A two-dimensional donor in a magnetic field: moment bounds

In effective atomic units H = ½(p + A)² − 1/r in the continuum plane, with A_φ = 2r and no spin. Enclose E, the lowest level that goes as e^(imφ) with m = −1.

Bounds are rounded outwards (lower ones down, upper ones up). Gaps and percentages come from the printed numbers.

The radial potential is 0.5/r² − 1/r − 2 + 2r². Without the charge, the lowest radial function is g = r exp(−r²), at 2. Write E = 2 − b. Then b > 0, and dropping the r² term gives b ≤ 38/9.

The true radial function ψ is positive, so μⱼ = ∫rʲgψ dr are moments of a positive measure. Testing the equation against rʲg gives (b + 2j)μⱼ₊₁ = μⱼ + ½j(j + 2)μⱼ₋₁. From μ₀ = 1,
  μ₁ = 1/b
  μ₂ = (μ₁ + (3/2)μ₀)/(b + 2) = (2 + 3b)/[2b(2 + b)]
  μ₃ = (μ₂ + 4μ₁)/(b + 4) = (18 + 11b)/[2b(2 + b)(4 + b)]
  μ₄ = (μ₃ + (15/2)μ₂)/(b + 6) = (156 + 232b + 45b²)/[4b(2 + b)(4 + b)(6 + b)]
  μ₅ = (μ₄ + 12μ₃)/(b + 8) = (2748 + 2248b + 309b²)/[4b(2 + b)(4 + b)(6 + b)(8 + b)]
  μ₆ = (μ₅ + (35/2)μ₄)/(b + 10) = (49176 + 74916b + 21338b² + 1575b³)/[8b(2 + b)(4 + b)(6 + b)(8 + b)(10 + b)]

So every Hankel determinant of the moments is positive. Each is cleared of positive factors here, and solved within the interval left so far.
  μ₀μ₂ − μ₁²: −4 + 3b² > 0, so b ≥ 1.1547.
  μ₁μ₃ − μ₂²: 56 + 28b − 26b² − 9b³ > 0, so b ≤ 1.5787.
  3×3, from μ₀ to μ₄: 288 − 496b − 1184b² − 120b³ + 546b⁴ + 241b⁵ + 27b⁶ > 0, so b ≥ 1.3077.
  3×3, from μ₁ to μ₅: 233280 + 410304b + 152848b² − 134032b³ − 144372b⁴ − 51852b⁵ − 8089b⁶ − 459b⁷ > 0, so b ≤ 1.3380.
  4×4, from μ₀ to μ₆: 177251328 + 481121280b + 272361216b² − 363384832b³ − 522096512b⁴ − 160247424b⁵ + 101461536b⁶ + 104840704b⁷ + 40837188b⁸ + 8770068b⁹ + 1086423b¹⁰ + 72624b¹¹ + 2025b¹² > 0, so b ≥ 1.3232.

To illustrate, take b a little off the final result. At b = 1.31, μ₁ to μ₆ are 0.763359, 0.683794, 0.703810, 0.797848, 0.992864 and 1.32230, and the matrix from μ₀ has pivots 1.00, 0.101, 0.00318 and −0.42. At b = 1.34, μ₁ to μ₅ are 0.746269, 0.672536, 0.684946, 0.780513 and 0.963583, and the matrix from μ₁ has pivots 0.746, 0.0789 and −0.0030. So both are excluded.

Exact root isolation continues this, with abs(b) taken at the last upper bound:
last moment | degree in b | b ≥ | b ≤ | gap/abs(b) | seconds
μ₂ | 2 | 1.1 | 4.3 | 2.4 | <0.001
μ₃ | 3 | 1.15 | 1.58 | 0.32 | 0.001
μ₄ | 6 | 1.30 | 1.58 | 0.21 | 0.002
μ₅ | 7 | 1.307 | 1.338 | 0.023 | 0.002
μ₆ | 12 | 1.323 | 1.338 | 0.011 | 0.005
μ₇ | 14 | 1.3232 | 1.3257 | 0.0019 | 0.007
μ₈ | 20 | 1.3246 | 1.3257 | 8.3e-4 | 0.01
μ₉ | 22 | 1.32465 | 1.32485 | 1.5e-4 | 0.01
μ₁₀ | 30 | 1.324771 | 1.324845 | 5.6e-5 | 0.03
μ₁₁ | 33 | 1.324771 | 1.324786 | 1.1e-5 | 0.04
μ₁₂ | 42 | 1.3247804 | 1.3247859 | 4.2e-6 | 0.1
μ₁₃ | 45 | 1.3247804 | 1.3247817 | 9.8e-7 | 0.1
So 0.6752183 ≤ E ≤ 0.6752196. First-order theory gives b ≈ √2·Γ(3/2)/Γ(2) ≈ 1.2533, which understates the binding by 5.4%.